The third [3,1]S level of four electrons on a many-valley donor of charge 18, by projecting the repulsion

In an isotropic effective-mass model, four electrons with spin and valley labels are bound to a fixed charge Z = 18. In the continuum and in effective hartree, H = Σᵢ(pᵢ²/2 − 18/rᵢ) + Σᵢ<ⱼ 1/rᵢⱼ. The sector [3,1]S has an orbital function of Young symmetry [3,1] (three electrons can share an orbital, but not four), L = 0 and even parity, with multiplets at E₁ ≤ E₂ ≤ …. Enclose E₃.

Bounds and ranges are rounded outwards (lower ends down, upper ends up), with the blocks' levels rounded down. The shares kept and each step's gap come from the printed numbers.

Without repulsion the orbitals lie at −162/n², and [3,1]S begins with 1s³2s at −526.5; 1s³3s at −504; 1s³4s at −496.125; 1s³5s at −492.48. So E₃ ≥ −496.125. As Z → ∞ the third level becomes 1s³4s. The hydrogenic Slater integrals of 1s³4s, in units of Z, are F⁰ = 5/8 for 1s²; F⁰ = 22513/390625, G⁰ = 22848/9765625 for 1s4s.

For a projector P on pair functions, Cauchy–Schwarz gives 1/r₁₂ ≥ P(P r₁₂ P)⁻¹P (Bazley). With a single function this replaces ⟨1/r₁₂⟩ by 1/⟨r₁₂⟩. At Z = 18 the six pairs of 1s³4s [3,1]S are:
pair | number | ⟨1/r₁₂⟩ | ⟨r₁₂⟩ | share kept
1s² [2]S | 3 | F⁰ = 11.25 | 0.1215 | 73%
1s4s [1,1]S | 2 | F⁰ − G⁰ = 0.9953 | 1.337 | 75%
1s4s [2]S | 1 | F⁰ + G⁰ = 1.080 | 1.336 | 69%
Summed over pairs, that keeps 26.9 of a repulsion of 36.8.

Let P cover all pairs from 1s–4s, so that an electron outside this set feels no repulsion. Lower all omitted orbitals of each l to the first of them, written for instance ≥5s (Fox). This comparison Hamiltonian splits into blocks. The inner block, with all four in the set, has 45 states, starting at −491.693, −473.957 and −467.967. The others have infinitely degenerate levels. Here are the lowest few, one for each symmetry of the core, which is named by its largest component:
1s³ [3]S + ≥5s: −460.326 − 162/25 ≥ −466.806
1s² [2]S + ≥2p, ≥2p: −315.432 − 162/4 − 162/4 ≥ −396.432
No such block undercuts −467.967, so E₃ ≥ −467.967.

Next we add hydrogenic shells or compact orbitals r^(l+j) exp(−36r), j = 0, 1, …, whose one-electron levels are also replaced by lower bounds. Compact (1,1) means one s and one p in all. At each step E₃ lies above the lesser of the two block columns, and below full CI in the same orbitals, all verified in interval arithmetic. Gaps are relative to 35.863, the best CI energy's rise above −496.125, and times leave out the integrals and the other moves.
step | added | states | inner block's third level | lowest other block | CI | gap | seconds | other moves tried, and their gaps
1 | 1s–4s | 45 | −467.967 | [3]S + ≥5s at −466.806 | −459.113 | 25% | 0.05 | –
2 | compact (1,1) | 130 | −462.919 | [3]S + ≥5s at −461.777 | −459.338 | 10% | 0.03 | 5s: 23%
3 | compact (2,2,1) | 438 | −461.761 | [3]S + ≥5s at −460.650 | −459.579 | 6.1% | 0.08 | 5s: 8.1%
4 | 5s | 673 | −461.665 | [3]S + ≥6s at −458.667 | −460.113 | 4.3% | 0.08 | compact (3,3,2,1): 4.7%; 2p: 6.1%
5 | compact (3,3,2,1) | 2120 | −461.274 | [3]S + ≥6s at −458.322 | −460.177 | 3.1% | 0.2 | 6s: 4.1%; 2p: 4.3%
6 | compact (5,4,3,2) | 7086 | −461.041 | [3]S + ≥6s at −458.158 | −460.228 | 2.3% | 0.8 | 6s: 2.8%; 2p: 3.0%
7 | compact (7,6,5,4,3) | 49760 | −460.810 | [3]S + ≥6s at −457.971 | −460.262 | 1.5% | 13 | 6s: 2.1%; 2p: 2.3%
Thus −460.810 ≤ E₃ ≤ −460.262, from step 7.

These diagnostics are uncertified, and use unrounded values. The last CI state's repulsion of 34.8 comes mainly from the pair symmetries below. The fourth column is the share that the projection misses in each step's own CI state. The last is how far the third inner level, whichever state that then is, falls if this symmetry's repulsion is dropped.
symmetry | pairs | repulsion | missed at steps 1–7 | fall
[2]S | 4.00 | 33.1 | 24%, 6.6%, 3.6%, 3.3%, 2.4%, 1.9%, 1.3% | 33.5
[1,1]S | 2.00 | 1.75 | 26%, 17%, 10%, 3.5%, 1.9%, 0.83%, 0.48% | 1.76
In all 0.43 is missed, 98% of it in [2]S pairs, against a last gap of 0.548. Traces aside, the CI state (in brackets, the inner block's) has 4.000 (4.000) s electrons, and in unscreened orbitals it includes 83% (86%) 1s³4s, 13% (8.0%) 1s³5s and 3.2% (2.7%) 1s³3s.

The [3,1]S continuum starts at the lowest [3]S level of three electrons, which a separate calculation puts in [−453.06, −453.05]. So E₃ is bound by 7.20 to 7.76. Step 7's other eigenvalues put E₁ in [−483.686, −483.219] and E₂ in [−466.594, −466.105]. With the inner block's next level in place of its third, the lower bound on E₄ first clears −460.262 at step 4, with −458.981, and reaches −458.209 at step 7, which proves E₄ − E₃ ≥ 2.053.

Beyond first order, Δ = E₃ + (49/32)Z² − 2.04556Z lies in [−1.506, −0.957]. Projection and CI at other charges give:
Z = 6 (1s–6s + 25 compact): E₃ in [−44.025, −43.869], Δ in [−1.174, −1.017]
Z = 10 (1s–5s + 25 compact): E₃ in [−133.915, −133.673], Δ in [−1.246, −1.003]